Glauber dynamics of the Ising antiferromagnet in a field on the square lattice with diagonals

Every site of the square lattice with diagonals (each site has 4 axial bonds and 4 diagonal bonds) has a spin + or −. A configuration's weight has a factor 2/3 per axial bond with equal spins, 9/10 per diagonal bond with equal spins and 5 per +. At rate 1 each site is redrawn given the rest. Bound the generator's least nonzero decay rate Δ, for all large periodic systems whose sides are multiples of 6 cells.

All bounds and ranges are rounded outwards (lower limits down, upper ones up). The percentage width comes from the printed bounds.

Dobrushin's bound. A one-site difference between two coupled copies heals at rate 1. It spreads to a neighbour no faster than its influence, the total variation by which it changes that neighbour's law. So Δ ≥ 1 − Σ influence. Throughout, outside neighbours are treated as independent, even if shared or adjacent, which only adds cases. A site's law, as one neighbour (the partner) changes, with one row for each value of its odds:
other neighbours | odds +:− without the partner | P(+) if the partner is +, − | influence (decimals rounded up)
axial bond (largest only):
axial +++, diagonal ++++ | 243:250 | 81/206, 729/1229 | 0.2000
axial +++, diagonal +++− | 6:5 | 4/9, 9/14 | 25/126
axial +++, diagonal ++−− | 40:27 | 80/161, 20/29 | 900/4669
axial +++, diagonal +−−− | 4000:2187 | 8000/14561, 2000/2729 | 0.1835
axial +++, diagonal −−−− | 400000:177147 | 800000/1331441, 200000/259049 | 0.1713
axial ++−, diagonal ++++ | 2187:1000 | 729/1229, 6561/8561 | 0.1733
axial ++−, diagonal +++− | 27:10 | 9/14, 81/101 | 225/1414
axial ++−, diagonal ++−− | 10:3 | 20/29, 5/6 | 25/174
diagonal bond (largest only):
axial ++++, diagonal +++ | 18:25 | 81/206, 4/9 | 95/1854
axial ++++, diagonal ++− | 8:9 | 4/9, 80/161 | 76/1449
axial ++++, diagonal +−− | 800:729 | 80/161, 8000/14561 | 0.0526
axial ++++, diagonal −−− | 80000:59049 | 8000/14561, 800000/1331441 | 0.0515
axial +++−, diagonal +++ | 81:50 | 729/1229, 9/14 | 855/17206
axial +++−, diagonal ++− | 2:1 | 9/14, 20/29 | 19/406
axial +++−, diagonal +−− | 200:81 | 20/29, 2000/2729 | 0.0433
axial +++−, diagonal −−− | 20000:6561 | 2000/2729, 200000/259049 | 0.0392
With the largest influences rounded up, 1 − (4·1/5 + 4·0.0526) is about −0.010, so it fails.

Pairs. Minus the generator is a sum H of projectors hₓ = 1 − (conditional average over site x), which commute unless adjacent, so H² ≥ H + Σ{h,h′} over bonds. Also {h,h′} ≥ −c(h + h′), with c the two sites' maximal correlation given the rest. The largest distinct values:
bond | their odds without each other | joint weights | c²
axial | 243:250, 243:250 | [[59049,91125], [91125,62500]] | 0.0400
diagonal | 800:729, 800:729 | [[640000,648000], [648000,531441]] | 0.00276
So the largest c on each bond equals the largest influence, and this gains nothing on Dobrushin.

Clusters. A semidefinite program shares the products in H² among the bonds and the connected sets of k sites, so that each set's Σb{h,h′} + Σah is ≥ 0 for every boundary. Then Δ ≥ 1 − Σa, summed over the sets that contain a site.
k | shapes | boundary cases | Δ ≥ (each a constant) | Δ ≥ (each a depends on the neighbours) | unknowns in the latter | seconds
2 | 2 | 420 | fails (≈ −0.0099) | 0.187 | 80 | 0.2
3 | 4 | 15160 | 0.425 | 0.505 | 512 | 69
Without the positive products of non-neighbours, k = 3 gives 0.505.

Upper bound. Δ ≤ ⟨H²⟩/⟨H⟩ for any test function. Take Σεₓuₓ, with u = 1, −1 on +, − and ε changing sign across axial bonds only. With dₓ = hₓuₓ, the ratio is 1 + 2Σ_bonds Re(ε*ε′)⟨dd′⟩/Σ_sites |ε|²⟨d²⟩. Each average lies between its extremes over all boundary conditions of a surrounding patch:
patch | ⟨d²⟩ | ⟨dd′⟩ axial | ⟨dd′⟩ diagonal | Δ ≤
14 sites (0.2 s) | 0.711 to 0.852 | 0.102 to 0.147 | 0.0277 to 0.0403 | 0.711
20 sites (3 s) | 0.75 to 0.808 | 0.107 to 0.132 | 0.0293 to 0.0367 | 0.652
Per cell, the last is 1 + (−4·0.107 + 4·0.0367)/(0.808). So 0.505 ≤ Δ ≤ 0.652, a width of 23% of the upper bound.